A ground-state mean from energy bounds: the transverse-field Ising model on an infinite chain of corner-sharing squares

Each site has a spin ½ with Pauli matrices X, Y, Z, and a string is a product of these. H is the sum of h over all shifts of the site numbers by multiples of 3. Its ground-state energy is e₀ for each copy of h. Enclose ⟨O⟩ in any ground state that those shifts leave unchanged, for
  (a) h = −3Z₁Z₂ + 2Z₁Z₃ + 2Z₂Z₄ − 3Z₃Z₄ − 2X₁ − X₂ − 2X₃
    O = Z₁Z₂ − Z₁Z₃ − Z₂Z₄ + Z₃Z₄
  (b) h = −Z₁Z₂ − Z₁Z₃ − 4Z₂Z₄ − 4Z₃Z₄ − 2X₁ − X₂ − X₃
    O = Z₁Z₂ + Z₁Z₃ + Z₂Z₄ + Z₃Z₄
  (c) h = Z₁Z₂ + Z₁Z₃ + 3Z₂Z₄ + 3Z₃Z₄ − X₁ − 2X₂ − 2X₃
    O = X₁ + X₂ + X₃

Bounds are rounded outwards (lower ones down, upper ones up). Percentages come from the rounded numbers as printed.

(a) For an upper bound, start from the uniform mixture with Z₁Z₂ = Z₃Z₄ = 1, Z₁Z₃ = −1, repeated every three sites. With c = cos θ and s = sin θ, U = exp(iθG/2) has U†PU = cP + i·sPG if P anticommutes with G. Apply U, with all its repeats, in turn for
  G = Y₃Z₄, c₁ = 12/13, s₁ = −5/13
  G = Y₁Z₂, c₂ = 40/41, s₂ = −9/41
  G = Z₁Y₂, c₃ = 40/41, s₃ = −9/41
Only products of the fixed strings have nonzero means in the starting state, so ⟨Z₁Z₂⟩ = c₂c₃ = 1600/1681, ⟨Z₁Z₃⟩ = −c₁c₂ = −480/533, ⟨Z₂Z₄⟩ = −c₂c₃ = −1600/1681, ⟨Z₃Z₄⟩ = c₁c₂ = 480/533, ⟨X₁⟩ = −s₂c₃ = 360/1681, ⟨X₂⟩ = −c₂s₃ = 360/1681, ⟨X₃⟩ = −s₁ = 5/13. This gives ⟨h⟩ = −3·(1600/1681) + 2·(−480/533) + 2·(−1600/1681) − 3·(480/533) − 2·(360/1681) − 360/1681 − 2·(5/13) ≤ −10.6735.

From here on, consider only states that H's shifts leave unchanged, so that a string and its shifts have the same mean. If K = h + λO has ⟨K⟩ ≥ L in every such state, then in a ground state λ⟨O⟩ is at least L minus the trial energy.

For λ = 1, K = −2Z₁Z₂ + Z₁Z₃ + Z₂Z₄ − 2Z₃Z₄ − 2X₁ − X₂ − 2X₃. On any set of mutually anticommuting strings P, Σ⟨P⟩² ≤ 1, because the operator Σ⟨P⟩P has the mean Σ⟨P⟩² and squares to that same number. These inequalities can be added with weights. The weighted sets
  5 × {Z₁Z₂, X₁}
  1 × {Z₁Z₂, X₂}
  2 × {Z₁Z₃, X₁}
  1 × {Z₁Z₃, X₃}
  3 × {Z₂Z₄, X₂}
  6 × {Z₃Z₄, X₃}
add up to 6⟨Z₁Z₂⟩² + 3⟨Z₁Z₃⟩² + 3⟨Z₂Z₄⟩² + 6⟨Z₃Z₄⟩² + 7⟨X₁⟩² + 4⟨X₂⟩² + 7⟨X₃⟩² ≤ 18. By Cauchy–Schwarz, with each squared coupling divided by its coefficient in that sum,
  ⟨K⟩² ≤ 18·(4/6 + 1/3 + 1/3 + 4/6 + 4/7 + 1/4 + 4/7) = 855/14,
so ⟨O⟩ ≥ (−√(855/14) + 10.6735) ≥ 2.858.

For λ = −4, K = −7Z₁Z₂ + 6Z₁Z₃ + 6Z₂Z₄ − 7Z₃Z₄ − 2X₁ − X₂ − 2X₃. The weighted sets
  6 × {Z₁Z₂, X₁}
  2 × {Z₁Z₃, X₁}
  3 × {Z₁Z₃, X₃}
  4 × {Z₂Z₄, X₂}
  1 × {Z₂Z₄, X₄}
  6 × {Z₃Z₄, X₃}
add up to 6⟨Z₁Z₂⟩² + 5⟨Z₁Z₃⟩² + 5⟨Z₂Z₄⟩² + 6⟨Z₃Z₄⟩² + 9⟨X₁⟩² + 4⟨X₂⟩² + 9⟨X₃⟩² ≤ 22. By Cauchy–Schwarz,
  ⟨K⟩² ≤ 22·(49/6 + 36/5 + 36/5 + 49/6 + 4/9 + 1/4 + 4/9) = 63107/90,
so ⟨O⟩ ≤ (√(63107/90) − 10.6735)/4 ≤ 3.952.

Hence 2.858 ≤ ⟨O⟩ ≤ 3.952, which is 14% of [−4, 4]. Numerically (uncertified, on a ring of 12 sites) ⟨O⟩ ≈ 3.723.

(b) For an upper bound, take these blocks side by side (unnormalized, with Z = 1 on ↑), repeated every three sites:
  7|↑⟩ + |↓⟩ on site 1, with ⟨X₁⟩ = 7/25, ⟨Z₁⟩ = 24/25
  7|↑⟩ + |↓⟩ on site 2, with ⟨X₂⟩ = 7/25, ⟨Z₂⟩ = 24/25
  7|↑⟩ + |↓⟩ on site 3, with ⟨X₃⟩ = 7/25, ⟨Z₃⟩ = 24/25
A term's mean is the product of its parts' means in the blocks. This gives ⟨h⟩ = −(24/25)·(24/25) − (24/25)·(24/25) − 4·(24/25)·(24/25) − 4·(24/25)·(24/25) − 2·(7/25) − 7/25 − 7/25 = −10.336.

For λ = 1, K = −3Z₂Z₄ − 3Z₃Z₄ − 2X₁ − X₂ − X₃. The weighted sets
  1 × {Z₂Z₄, X₂}
  1 × {Z₂Z₄, X₄}
  1 × {Z₃Z₄, X₃}
  1 × {Z₃Z₄, X₄}
add up to 2⟨Z₂Z₄⟩² + 2⟨Z₃Z₄⟩² + 2⟨X₁⟩² + ⟨X₂⟩² + ⟨X₃⟩² ≤ 4. By Cauchy–Schwarz,
  ⟨K⟩² ≤ 4·(9/2 + 9/2 + 4/2 + 1 + 1) = 52,
so ⟨O⟩ ≥ (−√52 + 10.336) ≥ 3.124.

For λ = −4, K = −5Z₁Z₂ − 5Z₁Z₃ − 8Z₂Z₄ − 8Z₃Z₄ − 2X₁ − X₂ − X₃. The weighted sets
  3 × {Z₁Z₂, X₁}
  3 × {Z₁Z₃, X₁}
  4 × {Z₂Z₄, X₂}
  1 × {Z₂Z₄, X₄}
  4 × {Z₃Z₄, X₃}
  1 × {Z₃Z₄, X₄}
add up to 3⟨Z₁Z₂⟩² + 3⟨Z₁Z₃⟩² + 5⟨Z₂Z₄⟩² + 5⟨Z₃Z₄⟩² + 8⟨X₁⟩² + 4⟨X₂⟩² + 4⟨X₃⟩² ≤ 16. By Cauchy–Schwarz,
  ⟨K⟩² ≤ 16·(25/3 + 25/3 + 64/5 + 64/5 + 4/8 + 1/4 + 1/4) = 10384/15,
so ⟨O⟩ ≤ (√(10384/15) − 10.336)/4 ≤ 3.994.

Hence 3.124 ≤ ⟨O⟩ ≤ 3.994, which is 11% of [−4, 4]. Numerically ⟨O⟩ ≈ 3.833.

(c) For an upper bound, take these blocks side by side, repeated every three sites:
  |↑⟩ + 4|↓⟩ on site 2, with ⟨X₂⟩ = 8/17, ⟨Z₂⟩ = −15/17
  |↑↑⟩ + 4|↓↑⟩ on sites 3 and 4, with ⟨X₃⟩ = 8/17, ⟨Z₃⟩ = ⟨Z₃Z₄⟩ = −15/17, ⟨X₄⟩ = 0, ⟨Z₄⟩ = 1
This gives ⟨h⟩ = −15/17 − 15/17 + 3·(−15/17) + 3·(−15/17) − 2·(8/17) − 2·(8/17) = −152/17 ≤ −8.9411.

For λ = 1, K = Z₁Z₂ + Z₁Z₃ + 3Z₂Z₄ + 3Z₃Z₄ − X₂ − X₃. The weighted sets
  1 × {Z₁Z₂, X₂}
  1 × {Z₁Z₃, X₃}
  3 × {Z₂Z₄, X₂}
  3 × {Z₃Z₄, X₃}
add up to ⟨Z₁Z₂⟩² + ⟨Z₁Z₃⟩² + 3⟨Z₂Z₄⟩² + 3⟨Z₃Z₄⟩² + 4⟨X₂⟩² + 4⟨X₃⟩² ≤ 8. By Cauchy–Schwarz,
  ⟨K⟩² ≤ 8·(1 + 1 + 9/3 + 9/3 + 1/4 + 1/4) = 68,
so ⟨O⟩ ≥ (−√68 + 8.9411) ≥ 0.694.

For λ = −3/2, K = Z₁Z₂ + Z₁Z₃ + 3Z₂Z₄ + 3Z₃Z₄ − (5/2)X₁ − (7/2)X₂ − (7/2)X₃. The weighted sets
  1 × {Z₁Z₂, X₁}
  1 × {Z₁Z₃, X₁}
  3 × {Z₂Z₄, X₂}
  3 × {Z₃Z₄, X₃}
add up to ⟨Z₁Z₂⟩² + ⟨Z₁Z₃⟩² + 3⟨Z₂Z₄⟩² + 3⟨Z₃Z₄⟩² + 2⟨X₁⟩² + 3⟨X₂⟩² + 3⟨X₃⟩² ≤ 8. By Cauchy–Schwarz,
  ⟨K⟩² ≤ 8·(1 + 1 + 9/3 + 9/3 + (25/4)/2 + (49/4)/3 + (49/4)/3) = 463/3,
so ⟨O⟩ ≤ (√(463/3) − 8.9411)/(3/2) ≤ 2.322.

Hence 0.694 ≤ ⟨O⟩ ≤ 2.322, which is 27% of [−3, 3]. Numerically ⟨O⟩ ≈ 1.065.